The lowest ¹P° level of C⁴⁺, with all forces screened at κ = 0.8

Two electrons move in continuous space around a fixed nucleus of charge 6. In atomic units,
H = p₁²/2 + p₂²/2 − 6exp(−0.8r₁)/r₁ − 6exp(−0.8r₂)/r₂ + exp(−0.8r₁₂)/r₁₂.
The ¹P° sector has L = 1, odd parity and symmetry in the positions of 1 and 2. Its continuum starts at E∞, the screened 1s energy of C⁵⁺. Enclose its lowest level E₁, relative to the binding energy B₁ = E∞ − E₁, taking the bound on E₂ from a homotopy.

Bounds and the final range are rounded outwards (lower ends down, upper ends up). Gaps and shortfalls come from the printed numbers, unless stated otherwise.

The start. Dropping exp(−0.8r₁₂)/r₁₂ leaves H(0), two electrons in −6exp(−0.8r)/r. Counting nodes in interval arithmetic gives −13.6436207 ≤ E∞ ≤ −13.6436206. Every other orbital lies above −1.3, and twice that exceeds E∞, so below E∞ one electron stays in 1s. Screening raises a level by between 0 and 4.8:
orbital | Coulomb | screened ≥ | Coulomb + 4.8
2p | −4.5000 | −1.0314 | 0.3000
There is no 3p level below −0.01.
Adding E∞, the lowest ¹P° levels of H(0) are at least −14.6751 (1s2p) and −13.6537 (all the rest).

The homotopy. H(t) = H(0) + t exp(−0.8r₁₂)/r₁₂ increases with t, so E₂ ≥ −13.6537, which is H(0)'s bound, holds at t = 1 too, with no intermediate step.

Temple and Lehmann. Take the bound on E₂ as ρ = −13.6537. No level lies between E₁ and ρ, so (H − E₁)(H + 13.6537) ≥ 0. Any ψ with ⟨H⟩ < −13.6537 and variance σ² then gives E₁ ≥ ⟨H⟩ − σ²/(−13.6537 − ⟨H⟩). Temple's bound uses the lowest Rayleigh–Ritz function, and Lehmann's the function that maximizes the right-hand side, among
ψ = [w₂P(Ω) + w₁P(Ω − 2)] exp(−6r₁ − 2.5r₂) + w₂P(Ω − 2) exp(−9r₁ − 9r₂) + (1 ↔ 2),
where wⱼ = xⱼ + iyⱼ, and each P(n) is any polynomial of degree n in r₁, r₂, r₁₂ (absent for n < 0). The table gives the Ritz upper bound, that function's variance, the two lower bounds, and the gap from Lehmann to Ritz.
Ω | terms | Ritz | σ² | Temple | Lehmann | gap/B₁ | seconds
0 | 1 | −13.92 | 0.687 | −16.5 | −16.5 | 6.4 | 0.03
1 | 4 | −14.01 | 0.379 | −15.1 | −14.84 | 2.1 | 0.05
2 | 12 | −14.04 | 0.113 | −14.34 | −14.20 | 0.40 | 0.2
3 | 28 | −14.0469 | 0.0246 | −14.110 | −14.072 | 0.062 | 0.3
4 | 55 | −14.0476 | 0.00524 | −14.061 | −14.0515 | 0.0096 | 0.6
5 | 96 | −14.04779 | 7.89e-4 | −14.0498 | −14.04821 | 0.0010 | 2
6 | 154 | −14.047806 | 1.37e-4 | −14.04816 | −14.047853 | 1.2e-4 | 4
Interval arithmetic certifies −14.047853 ≤ E₁ ≤ −14.047806, and the upper bound gives the scale B₁ ≈ 0.4042.

A certificate of 8 terms:
ψ = (1 + 0.3r₁₂ − 0.21r₁r₂ + 0.21r₁r₁₂ − 0.2r₁₂² + 0.19r₂³ + 0.18r₁²r₂ + 0.058r₂r₁₂²) w₂ exp(−6r₁ − 2.5r₂) + (1 ↔ 2)
has ⟨H⟩ ≈ −14.043 and σ² ≈ 0.0445. Subtracting 0.0445/0.3893 gives E₁ ≥ −14.16, which is 0.28 B₁ short of the upper bound. Refitting without each term in turn, with unrounded coefficients, multiplies the shortfall by 77, 3.3, 1.5, 1.5, 2.0, 4.4, 1.7, 1.4.

Uncertified moments of three trial functions for E₁, where a cusp is the mean logarithmic slope of ψ at contact:
function | Ritz, Ω = 2 | Lehmann, Ω = 2 | Ritz, Ω = 6
⟨r₁⟩ = ⟨r₂⟩ | 0.7738 | 0.7608 | 0.8009
⟨r₁₂⟩ | 1.315 | 1.290 | 1.369
⟨1/r₁₂⟩ | 1.009 | 1.016 | 0.9884
cusp in r₁ (Kato's value: −6) | −5.993 | −5.995 | −6.000

What follows. One unit of energy is about 27.211 eV, and the approximate values come from the lower ends. The last 2 columns show how far each lower bound falls short of the best upper one, divided by that level's scale.
k | Bₖ | ≈ Bₖ in eV | H(0) | Lehmann
1 | 0.404185 to 0.404233 | 11.0 | 1.6 | 1.2e-4
Any second ¹P° level is bound by at most 0.011.